The transverse-field Ising model on an offset stack of two triangles, at Γ = 1.5

With Pauli matrices on 6 sites, H = C − Γ Σ Xᵢ and C = Σ J ZᵢZⱼ over 9 bonds:
J = 1 on 1–3, 2–3, 2–4, 3–4, 3–5, 4–5, 4–6
J = −1 on 1–2, 5–6
Bound the lowest energy E₀.

Bounds are rounded outwards (lower ones down, upper ones up), and the values g(b) are rounded down before they are summed. Errors come from the printed bounds.

C is least, −7, in 2 configurations, such as {3,4} down, which frustrates 3–4. So −7 − 6×1.5 = −16 ≤ E₀ ≤ −9, the energy with every X = 1. Give each site half of its bonds' energy, of size at most ½Σ|J|. Xᵢ anticommutes with that, so E₀ ≥ −2×√(1.5² + 1²) − 2×√(1.5² + 1.5²) − 2×√(1.5² + 2²) ≥ −12.849.

No off-diagonal element is positive, so E₀ ≥ min Hψ/ψ over configurations, for any ψ > 0 (Barta). Take ψ = r^(C/2) with r = 0.748. If flipping site i raises C by 2bᵢ, then Hψ/ψ = Σ g(bᵢ) with g(b) = −b/2 − 1.5×0.748ᵇ, which is at least −2.47 at b = 4, −2.128 at 3, −1.84 at 2, −1.622 at 1, −1.5 at 0, −1.506 at −1, −1.681 at −2, −2.085 at −3, −2.792 at −4. The worst configuration at each value of C:
C | configurations | down spins of the worst | Hψ/ψ
−7 | 2 | {3,4} | 2g(3) + 4g(2) ≥ −11.616
−5 | 2 | {1,2,4} | 4g(2) + 2g(1) ≥ −10.604
−3 | 12 | {3} | g(4) + g(2) + 2g(1) + g(0) + g(−2) ≥ −10.735
−1 | 20 | {2,3,4} | g(3) + g(2) + 3g(0) + g(−3) ≥ −10.553
1 | 10 | {1,3} | g(2) + g(1) + g(0) + g(−1) + 2g(−2) ≥ −9.83
3 | 10 | {1,5} | g(1) + 2g(0) + 2g(−2) + g(−3) ≥ −10.069
5 | 8 | {} | 2g(0) + 2g(−1) + 2g(−4) ≥ −11.596
So Barta's bound is E₀ ≥ −11.616.

The eigenvector certifies −10.58603 ≤ E₀ ≤ −10.58602. It has mean X ≈ 0.80, and weight ≈ 0.30 on the 2 minima of C. Optimized Barta and Rayleigh bounds, with sizes counted after symmetry, and errors from that upper end relative to the 1.58602 that it gains below −9:
  log ψ ∝ C (1 parameter): −11.609 (64%) and −10.517 (4.4%)
  a weight per bond (5 parameters): −10.926 (21%) and −10.549 (2.3%)
  + ZᵢZⱼ at distance 2 (8 parameters): −10.705 (7.5%) and −10.5836 (0.15%)
  + all ZᵢZⱼ (9 parameters): −10.675 (5.6%) and −10.5845 (0.096%)
  + any function of each bᵢ (12 parameters): −10.625 (2.5%) and −10.58537 (0.041%)
Minimizing ⟨H⟩ subject only to ⟨O†O⟩ ≥ 0 needs no enumeration. It gives −10.742 (9.8%; 30 moments) with O spanned by 1 and single Paulis, −10.742 (9.8%; 56 moments) with bond ZZ too and −10.58607 (<0.01%; 250 moments) with all bond strings.

The two simple lower bounds at other fields, each retuned, with wC shared out among the sites and the rest bounded by C's minimum:
Γ | w | anticommutation ≥ | r | Barta ≥ | E₀ ≤
0.25 | 0.2 | −7.97 | 0.47 | −7.28 | −7.08
1 | 0.8 | −10.86 | 0.678 | −9.47 | −8.49
3 | 1 | −20.25 | 0.852 | −19.43 | −18.75
10 | 1 | −60.72 | 0.9514 | −60.44 | −60.22